Certified correlations of the spin-1 Heisenberg dimerized J₁–J₂ chain

Each cell n ∈ ℤ has spins aₙ and bₙ of length 1 (ħ = 1), and

H = Σₙ [−aₙ·bₙ + 0.5 bₙ·aₙ₊₁ + aₙ·aₙ₊₁ + bₙ·bₙ₊₁].

Bound the mean of O = bₙ·aₙ₊₁, averaged over n, in every ground state, and then other correlations.

Bounds are rounded outwards (lower ones down, upper ones up). Widths come from the printed bounds.

The spectrum of O runs from −2 to 1. A matrix-product state of bond dimension χ = 48 has energy at most U = −4.0786 per cell. A ground state of H is a trial state for H + tΣₙO, so if that operator's energy is at least L(t), then t⟨O⟩ ≥ L(t) − U.

For t = 2, that operator is the sum of the translates of

K = −2.35 a₁·b₁ + 1.35 a₂·b₂ + 1.95 b₁·a₂ + 0.55 b₂·a₃ + 0.1 a₁·a₂ + 0.9 a₂·a₃ + b₁·b₂.

The lowest sectors of K begin at −7.192 for total spin 1, −7.188 for 2 and −6.394 for 3. So ⟨O⟩ ≥ (−7.192 + 4.0786)/2 ≥ −1.557.

For t = −1, take

K = −a₂·b₂ − 0.25 b₁·a₂ − 0.25 b₂·a₃ + 0.45 a₁·a₂ + 0.55 a₂·a₃ + 0.55 b₁·b₂ + 0.45 b₂·b₃.

The lowest sectors of K begin at −3.194 for total spin 0, −3.249 for 1 and −3.261 for 2. So ⟨O⟩ ≤ (−3.261 + 4.0786)/(−1) ≤ −0.817.

Averaged over translations, any state's density matrix on the consecutive sites a₁, b₁, a₂, b₂, a₃, b₃, a₄ (written a₁…a₄) has equal marginals on its first and last five spins. Minimizing the energy over all such matrices, at round values of t picked with hindsight from the optimization below, gives:

t | L(t) | ⟨O⟩
−2 | −3.270 | ≤ −0.404
−1 | −3.237 | ≤ −0.841
−0.5 | −3.674 | ≤ −0.809
0.5 | −4.855 | ≥ −1.553
1 | −5.539 | ≥ −1.461
2 | −7.029 | ≥ −1.476

With t optimized for each side, and shown rounded, the interval closes as follows. Each row rests on separate certificates, which are not printed. Widths are fractions of the operator's spectral range.

best cluster tried of each length, by L(0) | L(0) | best t (lower, upper) | ⟨O⟩ | width | time
a₁…b₂ | −4.969 | 4.4, −1.44 | −1.747 to −0.053 | 56% | 0.1 s
a₁…a₃ | −4.521 | 2.05, −1.113 | −1.557 to −0.441 | 37% | 0.2 s
a₁…b₃ | −4.231 | 1.265, −0.758 | −1.471 to −0.850 | 21% | 0.4 s
a₁…a₄ | −4.227 | 1.246, −0.79134 | −1.455 to −0.857 | 20% | 2 s

Without any U, a₁…a₄ allows −2 to 1; with U = −3.49999 (χ = 1), −1.711 to −0.321; with U = −3.736 (χ = 2), −1.634 to −0.515; with U = −4.018 (χ = 4), −1.499 to −0.785; with U = −4.057 (χ = 8), −1.472 to −0.830.

The same method bounds other means. The last two columns, from the density matrix that gives L(0) and from the trial state, are uncertified.

operator | spectral range | proved on a₁…a₄ | width | at L(0) | trial state
aₙ·bₙ | 3 | 0.775 to 1 | 7.5% | 0.957 | 0.956
bₙ·aₙ₊₁ | 3 | −1.455 to −0.857 | 20% | −1.189 | −1.166
aₙ·aₙ₊₁ | 3 | −1.428 to −1.184 | 8.1% | −1.337 | −1.270
(aₙ·bₙ)² | 3 | 1 to 1.083 | 2.8% | 1.001 | 1.001
(bₙ·aₙ₊₁)² | 3 | 1.801 to 2.641 | 28% | 2.205 | 2.178
aₙ·bₙ₊₁ | 3 | −1.318 to −0.706 | 20% | −1.042 | −0.960
bₙ·aₙ₊₂ | 3 | 0.692 to 1 | 10% | 0.957 | 0.881
aₙ·aₙ₊₂ | 3 | 0.670 to 1 | 11% | 0.990 | 0.843
aₙ·bₙ₊₂ | 3 | 0.517 to 1 | 16% | 0.957 | 0.777

These averages over n have consequences. The spins aₙ and aₙ₊₁ are entangled for at least some n, as −1.184 < −1, the limit for separable states.